Two bosons in a tilted box with a barrier, in one dimension

Two bosons (ħ = m = 1) move in the continuum between hard walls at x = ±5, in the potential v(x) = 0.5x + 4χ[0, 1], where χ is 1 on its interval and 0 elsewhere. They have the softened dipolar repulsion w(r) = 1/(r² + 1)^(3/2). E is the lowest level, and E′ the second level.

Bounds, including those on one-particle levels and Onsager's cost, are rounded outwards (lower ones down, upper ones up). Tabulated gaps come from the printed numbers.

The lowest one-particle levels are:
orbital | free wavenumber | energy to first order in v | certified at least
1 | (1/10)π | 0.049 + 0.774 | −1.331
2 | (1/5)π | 0.197 + 0.097 | −0.439
3 | (3/10)π | 0.444 + 0.602 | 0.457
4 | (2/5)π | 0.790 + 0.306 | 1.477
5 | (1/2)π | 1.234 + 0.400 | 1.629
Dropping w gives E ≥ −2 × 1.331 = −2.662.

Onsager: w is positive definite, so the two particles with countercharges 0.8 and 0.8 at −4 and −2.75 have energy ≥ 0, self-terms included. In place of their repulsion, v gains 0.8w(|x + 4|) + 0.8w(|x + 2.75|), at a cost of ½(2 + 0.8² + 0.8²)w(0) + 0.64w(1.25) ≤ 1.797. The new levels give E ≥ −2 × 0.446 − 1.797 = −2.689, worse than dropping w.

A preliminary trial state gives E ≤ −2.13. Bazley's inequality w ≥ P[P(w + c)⁻¹P]⁻¹P − c holds for any projection P and shift c > 0. If P keeps the orbital products with energy under the cutoff −2.13 + c, all others stay at or above −2.13, and a finite matrix gives the bound. For the orbitals (1,1) alone, ⟨w⟩ ≈ 0.577 would become 1/0.6606 − 1 ≈ 0.514 at c = 1. The cutoff −1.13 keeps (1,1) and (1,2), where 1/(w + 1) ≈ [[0.661, −0.058], [−0.058, 0.719]]. From unrounded entries and orbital energies, H becomes [[−2.1372, 0.1222], [0.1222, −1.3690]], which gives −2.157. The best trial state's main configurations in the first eight orbitals have these uncertified weights.
orbitals | energy | in that matrix's lowest state | in the best trial state
(1,1) | −2 × 1.331 = −2.662 | 0.9765 | 0.9584
(1,2) | −1.331 − 0.439 = −1.770 | 0.0235 | 0.0258
(2,2) | −2 × 0.439 = −0.878 | left out | 0.0091
(1,3) | −1.331 + 0.457 = −0.874 | left out | 0.0029
(2,3) | −0.439 + 0.457 = 0.018 | left out | 0.0015
(1,5) | −1.331 + 1.629 = 0.298 | left out | 0.0010
(3,3) | 2 × 0.457 = 0.914 | left out | 0.0006
all others | – | under 0.0005 | 0.0007

Rayleigh–Ritz gives upper bounds, and gaps are relative to w's effect, 0.527.
c | cutoff | states | lower | upper | gap | time
1 | −1.13 | 2 | −2.157 | −2.102 | 10% | 40 ms
3 | 0.87 | 7 | −2.1369 | −2.1297 | 1.4% | 40 ms
5 | 2.87 | 17 | −2.1352 | −2.1333 | 0.36% | 40 ms
10 | 7.87 | 54 | −2.13471 | −2.13453 | 0.034% | 50 ms
30 | 27.87 | 212 | −2.1346621 | −2.1346588 | 0.00063% | 90 ms
So −2.1346621 ≤ E ≤ −2.1346588. Even without w, the enclosures of the orbital energies would leave a gap of 1.4×10⁻⁶. The trial state has ⟨w⟩ ≈ 0.470 and largest natural occupations 1.973, 0.026, 0.001, under 0.001.

The same method encloses the other states.
state | bound without w | main orbitals and weight | lower | upper | minus E
second level | −1.770 | (1,2), 89% | −1.358776 | −1.358756 | [0.7758828, 0.7759061]
third level | −0.878 | (1,3), 49% | −0.521806 | −0.521769 | [1.6128528, 1.6128931]

Other repulsions give:
w | E | E′ − E
0.1/(r² + 1)^(3/2) | [−2.60436, −2.60435] | [0.88130, 0.88132]
0.25/(r² + 1)^(3/2) | [−2.52020, −2.52019] | [0.86419, 0.86422]
0.5/(r² + 1)^(3/2) | [−2.38479, −2.38478] | [0.83441, 0.83445]
1.5/(r² + 1)^(3/2) | [−1.91647, −1.91645] | [0.73138, 0.73144]